Consistent marginals for the fully frustrated transverse-field Ising ladder

Each cell n ∈ ℤ has two spins ½, with Pauli matrices (Xₙ, Yₙ, Zₙ) and (X′ₙ, Y′ₙ, Z′ₙ), and

H = Σₙ [−XₙXₙ₊₁ + X′ₙX′ₙ₊₁ − 0.75 XₙX′ₙ − 0.5 (Zₙ + Z′ₙ)].

Bound the ground-state energy per cell, e, by requiring a cluster's density matrix to look translation invariant.

Gaps and percentages come from the printed, rounded numbers, unless stated otherwise.

On the consecutive sites 1, 1′, 2, 2′, 3 (written 1…3), sharing each term equally among its copies gives

K = −(1/2) (X₁X₂ + X₂X₃) + X′₁X′₂ − (3/8) (X₁X′₁ + X₂X′₂) − (1/6) (Z₁ + Z₂ + Z₃) − (1/4) (Z′₁ + Z′₂),

whose translates add up to H. The sectors of K begin at −2.25102 for even parity of the number of steps down from all spins up and −2.204 for odd. So e ≥ −2.2511 (bounds are verified and rounded outwards). Averaged over translations, the true state has the same reduced density matrix (marginal) on sites 1, 1′, 2 and on 2, 2′, 3, and minimizing ⟨K⟩ under that condition raises the bound to −2.2180. To see what matters, each row below requires one more operator to have the same mean on all its copies in the cluster. Each was picked for its gain and simplicity, from up to 13 tried at that step.

operator | copies' means in the previous optimal density matrix | e ≥ | part of the full gain so far | lost if only this row is dropped (from unrounded values)
Zₙ | 0.64, 0.34, 0.45 | −2.2329 | 55% | 39%
XₙXₙ₊₁ | 0.789, 0.858 | −2.22341 | 84% | 8%
YₙYₙ₊₁ | −0.297, −0.242 | −2.2219 | 88% | 4%
XₙX′ₙZₙ₊₁ | 0.14, 0.03 | −2.2214 | 90% | 6%
YₙY′ₙZₙ₊₁ | −0.043, −0.066 | −2.2212 | 90% | 4%
Y′ₙYₙ₊₁ | 0.008, 0.032 | −2.2210 | 91% | 4%
YₙY′ₙ | −0.068, −0.045 | −2.2199 | 94% | 3%

The multipliers of these conditions add terms that cancel between translates. Rounded, they give the certificate

K′ = −0.96 X₁X₂ − 0.04 X₂X₃ + X′₁X′₂ − 0.375 X₁X′₁ − 0.375 X₂X′₂ − 0.2 Z₁ − 0.29 Z₂ − 0.01 Z₃ − 0.25 Z′₁ − 0.25 Z′₂ − 0.07 Y₁Y₂ + 0.07 Y₂Y₃ + 0.04 X₁X′₁Z₂ − 0.04 X₂X′₂Z₃ + 0.11 Y₁Y′₁Z₂ − 0.11 Y₂Y′₂Z₃ − 0.08 Y′₁Y₂ + 0.08 Y′₂Y₃ − 0.09 Y₁Y′₁ + 0.09 Y₂Y′₂.

The sectors of K′ begin at −2.21992 for even parity and −2.217 for odd. So e ≥ −2.2200. The last row's −2.2199 uses the multipliers before rounding, and the full −2.2180 uses all the conditions, in separate certificates.

Matrix-product states of bond dimension χ give e ≤ −2.144 (χ = 2) and −2.145 (χ = 4 to 32). The best product state found has −2.14202, so the correlation energy is about 0.00298. The table's three lower bounds impose no condition, equal means for the terms of H, and equal marginals. The gap from the third to −2.145 is given relative to the correlation energy.

best cluster tried of each length | states | no condition | terms of H | marginals | gap | time
1…2′ | 16 | −2.264 | −2.264 | −2.264 | 40× | 0.3 s
1…3 | 32 | −2.2511 | −2.2234 | −2.2180 | 24× | 0.03 s
1…3′ | 64 | −2.366 | −2.180 | −2.178 | 11× | 0.04 s
1…4 | 128 | −2.373 | −2.170 | −2.167 | 738% | 0.1 s
1…4′ | 256 | −2.191 | −2.158 | −2.158 | 436% | 0.6 s

Hence −2.158 ≤ e ≤ −2.145. The lower bound comes from the marginals on sites 1…4′, by a separate certificate that is not printed. On sites 1…4′, operators outside H add nothing to the digits of −2.158.

uncertified mean (a selection) | optimum on 5 spins | on 8 | trial state
XₙXₙ₊₁ | 0.884 | 0.888 | 0.906
X′ₙX′ₙ₊₁ | −0.860 | −0.888 | −0.906
XₙX′ₙ | 0.068 | 0.065 | 0.055
Zₙ | 0.363 | 0.333 | 0.292
Z′ₙ | 0.481 | 0.333 | 0.292
YₙYₙ₊₁ | −0.242 | −0.131 | −0.040
XₙX′ₙZₙ₊₁ | 0.105 | 0.114 | 0.101
YₙY′ₙZₙ₊₁ | −0.039 | −0.022 | −0.008

The optimum has entropy 0.27 bits on sites 1…3 but 1.74 on 1, 1′, 2, a drop that no translation-invariant state can have. On 1…4′ the drop is 1.8 bits.

With coefficient g on O = Zₙ + Z′ₙ, equal marginals within sites 1…4 and freshly optimized trial states with χ ≤ 16 give:

g | e ≥ | e ≤ | product state | gap | ⟨O⟩ at the optimum | in the trial state
−0.25 | −2.03914 | −2.03634 | −2.03612 | 13× | 0.324 | 0.291
−0.5 | −2.167 | −2.145 | −2.14202 | 738% | 0.699 | 0.585
−0.75 | −2.388 | −2.330 | −2.312 | 322% | 1.062 | 0.906
−1 | −2.692 | −2.611 | −2.542 | 117% | 1.352 | 1.379
−1.5 | −3.462 | −3.412 | −3.169 | 21% | 1.682 | 1.737